Sum-rule bounds on the π polarizability of 5-fluorouracil

5-Fluorouracil, C₄H₃FN₂O₂, has the SMILES O=c1[nH]cc(F)c(=O)[nH]1, whose order numbers its heavy atoms. It is held planar, with these (y, z) in Å: O1 (0.61, −2.61), C2 (0.32, −1.43), N3 (−0.99, −0.96), C4 (−1.33, 0.38), C5 (−0.37, 1.33), F6 (−0.69, 2.64), C7 (1.05, 0.99), O8 (1.98, 1.78), N9 (1.26, −0.40). Hydrogens lie on the outer bisectors, with N–H = 1.01 Å and C–H = 1.09 Å. Ĥ is the Coulomb Hamiltonian of 12 π electrons (54 more are frozen) in 9 orbitals: π₁² π₂² π₃² π₄² π₅² π₆² of Hartree–Fock (RHF) in cc-pVDZ, and the 3 virtual π combinations closest to the STO-3G space. Its rounded integrals define a finite-basis problem, not the continuum one. Energies are in Eh, with totals counted from E(RHF) = −511.342 Eh. The Fock levels are π₁ −0.715 (71% on F6), π₂ −0.665 (25% on C2), π₃ −0.576 (32% on O8), π₄ −0.526 (26% each on N3 and O1), π₅ −0.441 (47% on N9), π₆ −0.367 (36% on C5), π₇ 0.163 (38% on C4), π₈ 0.233 (47% on C2) and π₉ 0.373 (27% on C7). Percentages are uncertified weights of orbitals on atoms and, below, of vectors in excitations i → a of the RHF determinant (only the largest are listed).

ψ is the lowest of 2520 ¹A′ states (in Cs). An excited state n, at ω above it, has strength s = |⟨n|Z|ψ⟩|², where Z sums the electrons' coordinates. Bound α_zz = 2Σs/ω, and likewise α_yy, in atomic units, from the sums m_k = Σsωᵏ, which are expectation values in ψ, and a sharp floor under ω. Bounds are rounded outwards. Widths are taken from the printed bounds; other table entries, intermediate steps and diagnostics use unrounded values.

Z takes ψ into 2519 excited ¹A′ states, as 34% π₅ → π₈, 23% π₆ → π₇ and 14% π₆ → π₈. The lowest (78% π₆ → π₇) has ω ≥ Δ = 0.315. Both ψ and Δ come from an untimed diagonalization, and are then verified. The sums are m₀ = 6.41401, m₁ = 2.55623, m₂ = 1.06777 and m₃ = 0.483685. Putting every ω at Δ gives Unsöld's α_zz ≤ 2m₀/Δ = 12.828/0.315 ≈ 40.8. The mean is a₁ = m₁/m₀ = 0.39854, so by convexity α_zz ≥ 12.828/0.39854 ≈ 32.1. With the variance b₁² = m₂/m₀ − a₁² ≈ 0.00764, the worst case is a 2×2 matrix with elements a₁, b₁ and a* that has one level at Δ. That needs a* = 0.315 + 0.00764/(0.39854 − 0.315) ≈ 0.4065, so α_zz ≤ 12.828/(0.39854 − 0.00764/0.4065) ≈ 33.8. From m₃ the true element is a₂ ≈ 0.7875, and 12.828/(0.39854 − 0.00764/0.7875) ≈ 32.99 is a lower bound again. In general the sums through m_2k fix k Lanczos steps, and α_zz = 2m₀/(a₁ − b₁²/(a₂ − b₂²/…)). As the derivatives of 1/ω alternate in sign, this is too low when cut off after a_k (Gauss), and too high when closed by the a* that puts a pole at Δ (Radau):
k | a_k | b_k | a* | α_zz ≥ | ≤ | width/middle
1 | 0.3985 | 0.08742 | 0.4065 | 32.1 | 33.8 | 5.2%
2 | 0.7875 | 0.3389 | 0.6164 | 32.99 | 33.25 | 0.79%
3 | 1.002 | 0.3981 | 0.7258 | 33.131 | 33.181 | 0.15%
4 | 1.195 | 0.5807 | 1.034 | 33.157 | 33.171 | 0.042%
5 | 1.541 | 0.6343 | 1.108 | 33.1648 | 33.1680 | 0.0096%

The 5 steps take 48 ms. At k = 2, Gauss puts the rounded strengths 6.132 at 0.380 and 0.282 at 0.806, and Radau 2.091 at 0.315, 4.253 at 0.429 and 0.070 at 1.059. The uncertified spectrum's main lines are 0.923 at 0.315 (78% π₆ → π₇), 1.15 at 0.349 (61% π₅ → π₇) and 3.61 at 0.402 (69% π₅ → π₈). Radau's pole at Δ gives 40% of its bound, and the real level 18% of α_zz. The upper side has 31% of the unrounded slack. The oscillator strengths sum to 2m₁ = 5.11, against 12 active electrons.

Y takes ψ into 2519 excited ¹A′ states, as 36% π₆ → π₇, 13% π₆ → π₈ and 9.7% π₄ → π₈. The lowest (78% π₆ → π₇) has ω ≥ Δ = 0.315. Here m₀ = 4.140, so α_yy ≤ 8.281/0.315 ≈ 26.3, and then:
k | a_k | b_k | a* | α_yy ≥ | ≤ | width/middle
1 | 0.4322 | 0.1017 | 0.4033 | 19.1 | 20.4 | 6.6%
2 | 0.7098 | 0.3580 | 0.7331 | 19.82 | 20.06 | 1.2%
3 | 1.072 | 0.4011 | 0.7904 | 19.969 | 20.013 | 0.22%

By each table's last row, the difference α_zz − α_yy lies in [13.1518, 13.1990], and its sign is settled at k = 1. At a frequency ν < 0.315, 2/ω becomes 1/(ω − ν) + 1/(ω + ν). At k = 5, the ν² coefficient of α_zz lies in [235.20, 235.72], and α_zz(ν) in:
ν | k = 1 | k = 2 | k = 5
0.095 | [34.1, 36.4] | [35.15, 35.61] | [35.442, 35.453]
0.19 | [41.6, 48.2] | [43.8, 45.7] | [44.86, 44.98]
0.28 | [63.5, 120.0] | [71.5, 98.0] | [80.9, 87.0]